Six particles with springs and Coulomb repulsion in two dimensions: the lowest level of each permutation symmetry

Six particles of equal mass move in the two-dimensional continuum at zero total momentum, with H = Σpᵢ²/2m + Σv(rᵢⱼ) over 15 pairs and v(r) = r² + 3/r. Units are ħ = m = 1. Functions of their positions are sorted by Young diagrams, from the symmetric [6] to the antisymmetric [1,1,1,1,1,1]. Bound the bottom E of the spectrum for each diagram. Which orderings follow?

Bounds are rounded outwards (lower ones down, upper ones up). Gaps come from the printed numbers.

Pairs. At zero total momentum H is the sum over pairs of ap² + v with a = 2/6 (Hall–Post), so an even pair is above that operator's lowest even level, and an odd pair above its lowest odd one. These are at least 4.913 and 5.189. On average, even pairs outnumber odd ones by the diagram's content, Σ(column − row).
Stars. H is also half the sum, over each choice of a central particle, of the others moving independently around it in ap² + v with a = 1/5 (Lévy-Leblond). They must fill its levels as if each column of the diagram were one kind of fermion. Let Fₙ be the sum of the lowest n states; labels such as 1p count the levels within a partial wave. A column of length n then contributes [(6 − n)Fₙ + nFₙ₋₁]/2. The lowest states are at or above 4.695 (1s), 4.859 (1p ×2) and 5.279 (1d ×2).
diagram | content | even, odd pairs | pairs: E ≥
[6] | 15 | 15, 0 | 73.69
[5,1] | 9 | 12, 3 | 74.52
[4,2] | 5 | 10, 5 | 75.07
[4,1,1] | 3 | 9, 6 | 75.35
[3,3] | 3 | 9, 6 | 75.35
[3,2,1] | 0 | 7.5, 7.5 | 75.76
[3,1,1,1] | −3 | 6, 9 | 76.17
[2,2,2] | −3 | 6, 9 | 76.17
[2,2,1,1] | −5 | 5, 10 | 76.45
[2,1,1,1,1] | −9 | 3, 12 | 77.00
[1,1,1,1,1,1] | −15 | 0, 15 | 77.83
Stars beat pairs for none of these; for [1,1,1,1,1,1] they give 3 F₅ ≥ 74.91.

Upper bounds come from one determinant for each column, a product that has exactly that symmetry because the columns fill nested sets of oscillator orbitals, the lowest being exp(−r²/2s), filled in the order x, y, xx, xy, …. With Q quanta, their internal kinetic energy is (Q + 5)/2s, and their potential energy is a sum of Talmi integrals Iₖ, the means of v in the densities r²ᵏ exp(−r²/2s). As v is convex in r², any tangent α + λr² lies below it, and that solvable problem bounds E from the same side (envelope theory). The gap to the best lower bound is relative to the trial state's kinetic energy.
diagram | Q | ⟨V⟩ | s | E ≤ | envelope: E ≥ | gap
[6] | 0 | 15I₀ | 1.02 | 88.90 | 62.56 | 621%
[5,1] | 1 | 12I₀ + 3I₁ | 0.858 | 89.19 | 64.03 | 420%
[4,2] | 2 | (39/4)I₀ + (9/2)I₁ + (3/4)I₂ | 0.747 | 89.49 | 65.69 | 308%
[4,1,1] | 2 | 9I₀ + 6I₁ | 0.738 | 88.26 | 65.69 | 272%
[3,3] | 3 | (33/4)I₀ + (9/2)I₁ + (9/4)I₂ | 0.668 | 90.24 | 67.53 | 249%
[3,2,1] | 3 | 7I₀ + 7I₁ + I₂ | 0.654 | 88.07 | 67.53 | 201%
[3,1,1,1] | 4 | (23/4)I₀ + (35/4)I₁ − (7/4)I₂ + (9/4)I₃ | 0.598 | 89.28 | 69.52 | 174%
[2,2,2] | 4 | 5I₀ + 8I₁ + 2I₂ | 0.586 | 87.22 | 69.52 | 144%
[2,2,1,1] | 5 | (69/16)I₀ + (153/16)I₁ − (33/16)I₂ + (51/16)I₃ | 0.547 | 89.33 | 71.64 | 141%
[2,1,1,1,1] | 6 | (21/8)I₀ + (93/8)I₁ − (33/8)I₂ + (39/8)I₃ | 0.503 | 88.74 | 73.87 | 107%
[1,1,1,1,1,1] | 8 | 15I₁ − 9I₂ + 9I₃ | 0.441 | 88.42 | 78.64 | 66%

What follows. The bounds order 0 of the 55 pairs of diagrams.